TM gap above band 2 of a square photonic crystal of round rods, with plane group p4mm

Light in the plane of an infinite crystal obeys −∇²E = (2πν)² εE, for the field perpendicular to the plane, where ν is 1 over the vacuum wavelength. The cell is spanned by perpendicular vectors of length 1. With centres in fractional coordinates, ε = 4 in a disc of radius 0.17 centred at (0, 0); ε = 4 in a disc of radius 0.13 centred at (1/2, 1/2); and ε = 1 elsewhere. Bound max ν₂(k) and min ν₃(k) over the Brillouin zone.

Bounds, including that on |k|, are rounded outwards (lower ones down, upper ones up). So are the percentages that bound gap/midgap, which come from the printed bounds on ν.

Wave vectors are listed in the reciprocal basis, so exp(2πi G·r) is periodic for integers G = (h, j), and |G|² = h² + j². The discs fill f = π×0.17² ≈ 0.09079 and π×0.13² ≈ 0.05309 of the cell. So ε has mean 1.432 and Fourier coefficients 3 × Σ f F S, where F = 2J₁(x)/x at x = 2π|G| × radius, and S is the mean of exp(−2πi G·r) over the centres. These are the first few, with each entry calculated from unrounded values:

G | G² | x | F | S | coefficient
(1, 0) | 1 | 1.07, 0.82 | 0.864, 0.919 | 1, −1 | 0.089
(1, 1) | 2 | 1.51, 1.16 | 0.741, 0.842 | 1, 1 | 0.336
(2, 0) | 4 | 2.14, 1.63 | 0.528, 0.702 | 1, 1 | 0.256
(2, 1) | 5 | 2.39, 1.83 | 0.438, 0.637 | 1, −1 | 0.018
(2, 2) | 8 | 3.02, 2.31 | 0.219, 0.466 | 1, 1 | 0.134
(3, 0) | 9 | 3.20, 2.45 | 0.162, 0.415 | 1, −1 | −0.022
(3, 1) | 10 | 3.38, 2.58 | 0.112, 0.368 | 1, 1 | 0.089

Write [g] for a function's matrix in the kept plane waves. Ritz's method, with [ε], gives upper bounds. By Cauchy–Schwarz, multiplication by a positive g is at least the operator that is [1/g]⁻¹ on those waves and 0 on the rest. Apply that to g = c − ε, with a constant c > 4. The omitted waves then decouple and see ε = c. So replacing [ε] by c − [1/g]⁻¹ gives lower bounds, so long as each omitted wave has |k + G|² ≥ cν².

For example, at k = (1/2, 0) keep the two waves with |k + G|² = 0.25, the next having 1.25. The better standing wave puts 0.1439 + 0.0297 of its square in the discs, so its Ritz value is ν² ≈ 0.25/(0.1736×4 + 0.8264×1), and ν₁ ≤ 0.406. For ν = 0.376, c ≈ 8.842, and the replacement's larger eigenvalue is c − 1/(0.1736×0.20653 + 0.8264×0.12752) ≈ 1.762, at most |k|²/ν² ≈ 1.768. So ν₁ ≥ 0.376 there.

Symmetry and time reversal leave 1/8 of the zone, a triangle with corners Γ = (0, 0), X = (1/2, 0) and M = (1/2, 1/2). There |k| ≤ 0.70711, so c = (least omitted |G| − 0.70711)²/0.95², rounded down, serves up to ν = 0.95. Where a coarse search puts the edges:

waves | next G² | c | ν₂ at Γ | ν₃ at M | time
13 | 5 | 2.59 | ≤ 0.654, no lower bound | ≤ 0.673, no lower bound | 4 ms
45 | 16 | 12 | [0.6272, 0.6341] | [0.6648, 0.6695] | 7 ms
137 | 45 | 39.9 | [0.6325, 0.6337] | [0.66839, 0.66897] | 32 ms
349 | 113 | 109 | [0.63328, 0.63352] | [0.66878, 0.66891] | 0.3 s

With 349 waves, the symmetry points and corners have:

k | vacuum ν² | ν₂ | ν₃
Γ | 0, 1 (×4) | [0.633, 0.634] | [0.889, 0.890]
X | 1/4 (×2), 5/4 (×4) | [0.422, 0.424] | [0.861, 0.862]
M | 1/2 (×4) | [0.541, 0.542] | [0.668, 0.669]

The quadratic form is convex in k. So on a triangle, the top Ritz value in the centre's two lowest states is greatest at a corner, and bounds ν₂ from above. Five triangles give ν₂ ≤ 0.6433:

corners | its ν there
Γ, (1/8, 0), (1/8, 1/8) | 0.6433, 0.6237, 0.6177
(1/8, 0), (1/4, 0), (1/8, 1/8) | 0.6224, 0.5845, 0.6208
(1/8, 1/8), (1/4, 0), (1/4, 1/4) | 0.6193, 0.5894, 0.5752
(1/4, 0), X, (1/4, 1/4) | 0.5789, 0.4408, 0.6017
(1/4, 1/4), X, M | 0.5998, 0.4435, 0.5835

For ν₃, take the lower-bound form, replace it by its tangent in k at the centre, and add a large penalty, of rank two, on its own two lowest states there. The least eigenvalue is then at most ν₃², and concave in k, so it's least at a corner. Five triangles give ν₃ ≥ 0.6456:

corners | its ν there
Γ, X, (1/4, 1/4) | 0.8176, 0.7981, 0.7141
(1/4, 1/4), X, (1/2, 1/4) | 0.6907, 0.8465, 0.7461
(1/4, 1/4), (1/2, 1/4), (3/8, 3/8) | 0.7255, 0.7300, 0.6763
(3/8, 3/8), (1/2, 1/4), (1/2, 3/8) | 0.6663, 0.7456, 0.6919
(3/8, 3/8), (1/2, 3/8), M | 0.6802, 0.6872, 0.6456

Now bisect the worst cell repeatedly, each half keeping its parent's bound if that is better.

triangles | max ν₂ ≤ | min ν₃ ≥ | gap/midgap ≥ | time
1 + 1 | 0.7314 | 0.5302 | not proved | 88 ms
5 + 5 | 0.6433 | 0.6456 | 0.3% | 0.5 s
20 + 20 | 0.6336 | 0.6687 | 5.3% | 2.0 s
20 + 80 | 0.6336 | 0.6687 | 5.3% | 6.6 s

So 0.6336 < ν < 0.6687 has no TM mode. Conversely ν₂ ≥ 0.63328 at Γ and ν₃ ≤ 0.66891 at M, which encloses both edges and limits the ratio to 5.5%. Before rounding, the cutoff's uncertainty in those two levels makes up nearly all of the enclosures' combined width. Those two Ritz states hold 82% and 17% of their electric energy where ε = 4.

TE modes fill this gap: band 2 runs from below 0.466 at X to above 0.871 at Γ.

With 145 waves and other sizes:

radius | max ν₂ | min ν₃
0.155, 0.115 | [0.659, 0.661] | [0.680, 0.681]
0.165, 0.125 | [0.640, 0.643] | [0.672, 0.674]
0.175, 0.135 | [0.623, 0.626] | [0.663, 0.665]
0.185, 0.145 | [0.608, 0.611] | [0.653, 0.655]

Raising ε anywhere lowers every frequency, so 0.643 < ν < 0.663 stays free of TM modes even if each radius errs independently by up to 0.005.